The head of the 3 ← 0 band of ¹¹⁴Cd¹⁹F

For the ²Σ⁺ state of ¹¹⁴Cd¹⁹F, with electron spin ignored, let ρ = r/(1.982 Å) > 0 be the scaled bond length and z = 1 − 1/ρ. At rotational quantum number J, in cm⁻¹,

H_J = 0.2635(−d²/dρ² + J(J + 1)/ρ²) + V, V = 266900z² − 384000z³ + 31000z⁴ − 975000z⁵ + 6900000z⁶.

The constant B = 0.2635 belongs to the reduced mass 16.283 u. V was fitted to CCSD(T)/def2-TZVPP energies from 1.79 to 2.41 Å (rms error 2 cm⁻¹ about its unrounded minimum) and made to keep a single well outside that range; the rounded numbers define H_J.

Its eigenvalues are E(v, J), v = 0, 1, …. The R branch has lines R(J) = E(3, J + 1) − E(0, J). Find a J at which they stop rising and turn back, and prove it. All claims are about this model, not about experiment.

Bounds, including derived ones, are rounded outwards (lower ones down, upper ones up). Widths come from the rounded bounds, not all of which are printed.

An uncertified grid solution has rotational constants B₀ = 0.262538 and B₃ = 0.256721. With m = J + 1 the lines are then near 1556.51 + 0.519259m − 0.005817m², highest at J ≈ 43.6. The centrifugal term −4Dm³, with D = 0.2635²/266900 = 2.60×10⁻⁷, moves this to 43.1, and the grid's own lines peak at J = 43. A proof needs opposite signs for

R(43) − R(42) = E(3, 44) − E(3, 43) − E(0, 43) + E(0, 42),
R(44) − R(43) = E(3, 45) − E(3, 44) − E(0, 44) + E(0, 43).

Upper bounds alone decide neither. Sharp lower bounds up to v = 3 need a rough one on v = 4. Sturm's theorem gives V ≥ 185000(z − 0.002)² − 3 on z < 1. This Kratzer potential has the exact levels 185000·0.998²·(1 − g/n²) − 3, with g = 185000/0.2635 = 702087.287 and n = v + ½ + √(g + (J + ½)²). Hence E(4, 42) ≥ 2425.6 (n = 843.483633), E(4, 43) ≥ 2447.7 (n = 843.534884), E(4, 44) ≥ 2470.3 (n = 843.587324) and E(4, 45) ≥ 2493.4 (n = 843.640952).

At J = 44, the 4 functions ρ^(990.3 + k) exp(−980ρ), k = 0, 1, 2, 3, have Ritz values θ = 783.343, 1304.395, 1819.839, 2329.763, rounded up. The residuals (H − θᵢ)φᵢ of the Ritz vectors have the Gram matrix

G ≈ [20.0645, −94.1626, 12.1951, 9.79080; −94.1626, 454.399, −168.869, 56.8091; 12.1951, −168.869, 1167.05, −433.194; 9.79080, 56.8091, −433.194, 2263.72].

The distances to 2470.3 are d = 1686.96, 1165.91, 650.461, 140.538. Lehmann's lower bounds are the eigenvalues of the matrix form of Temple's formula,

θᵢδᵢⱼ − Gᵢⱼ/√(dᵢdⱼ) ≈ [783.331, 0.067, −0.012, −0.020; 0.067, 1304.004, 0.194, −0.140; −0.012, 0.194, 1818.045, 1.433; −0.020, −0.140, 1.433, 2313.655],

namely E(0, 44) ≥ 783.330, E(1, 44) ≥ 1304.004, E(2, 44) ≥ 1818.040 and E(3, 44) ≥ 2313.658.

The table's first two rows take their upper bounds from ρ^990.3 to ρ^993.3, times exp(−980ρ), and each later row adds one power at either end. Widths of enclosures are relative to 2B = 0.527, the spacing of lines near the band's origin. Bounds that are not printed are kept to 7 decimals. Lehmann's times leave out optimizing the Kratzer potential and the exponents.

lower bounds | width of E(0, 44) | width of E(3, 44) | R(43) − R(42) | R(44) − R(43) | time
Kratzer | 9360% | 55300% | [−341, 341] | [−341, 341] | 200 ms
Lehmann, 4 functions | 2.5% | 3060% | [−17, 17] | [−17, 17] | 30 ms
Lehmann, 6 functions | 0.0082% | 2960% | [−16, 16] | [−16, 16] | 30 ms
Lehmann, 8 functions | 7.6×10⁻⁵% | 10% | [−0.05, 0.07] | [−0.06, 0.05] | 30 ms
Lehmann, 10 functions | 1.9×10⁻⁵% | 0.12% | [0.0060, 0.0073] | [−0.0060, −0.0046] | 40 ms
Lehmann, 12 functions | 1.9×10⁻⁵% | 0.020% | [0.00659, 0.00682] | [−0.00536, −0.00513] | 50 ms
Lehmann, 14 functions | 1.9×10⁻⁵% | 5.7×10⁻⁵% | [0.0067045, 0.0067054] | [−0.0052467, −0.0052458] | 60 ms

Both signs are first decided with 10 functions. The last row gives

J | E(0, J) | E(3, J + 1) | R(J)
42 | [737.8230841, 737.8230842] | [2305.8179926, 2305.8179930] | [1567.9949084, 1567.9949089]
43 | [760.3184298, 760.3184299] | [2328.3200433, 2328.3200436] | [1568.0016134, 1568.0016138]
44 | [783.3329239, 783.3329240] | [2351.3292911, 2351.3292915] | [1567.9963671, 1567.9963676]

So the R branch of ¹¹⁴Cd¹⁹F turns back at J = 43, about 11.5 cm⁻¹ above the band's origin. The rigid estimate 43.6 is 1 line too late, and the corrected one, 43.1, names the right line.

Gaps and ratios use the printed bounds unless stated. Intermediate decimals and uncertified values are each rounded from full precision.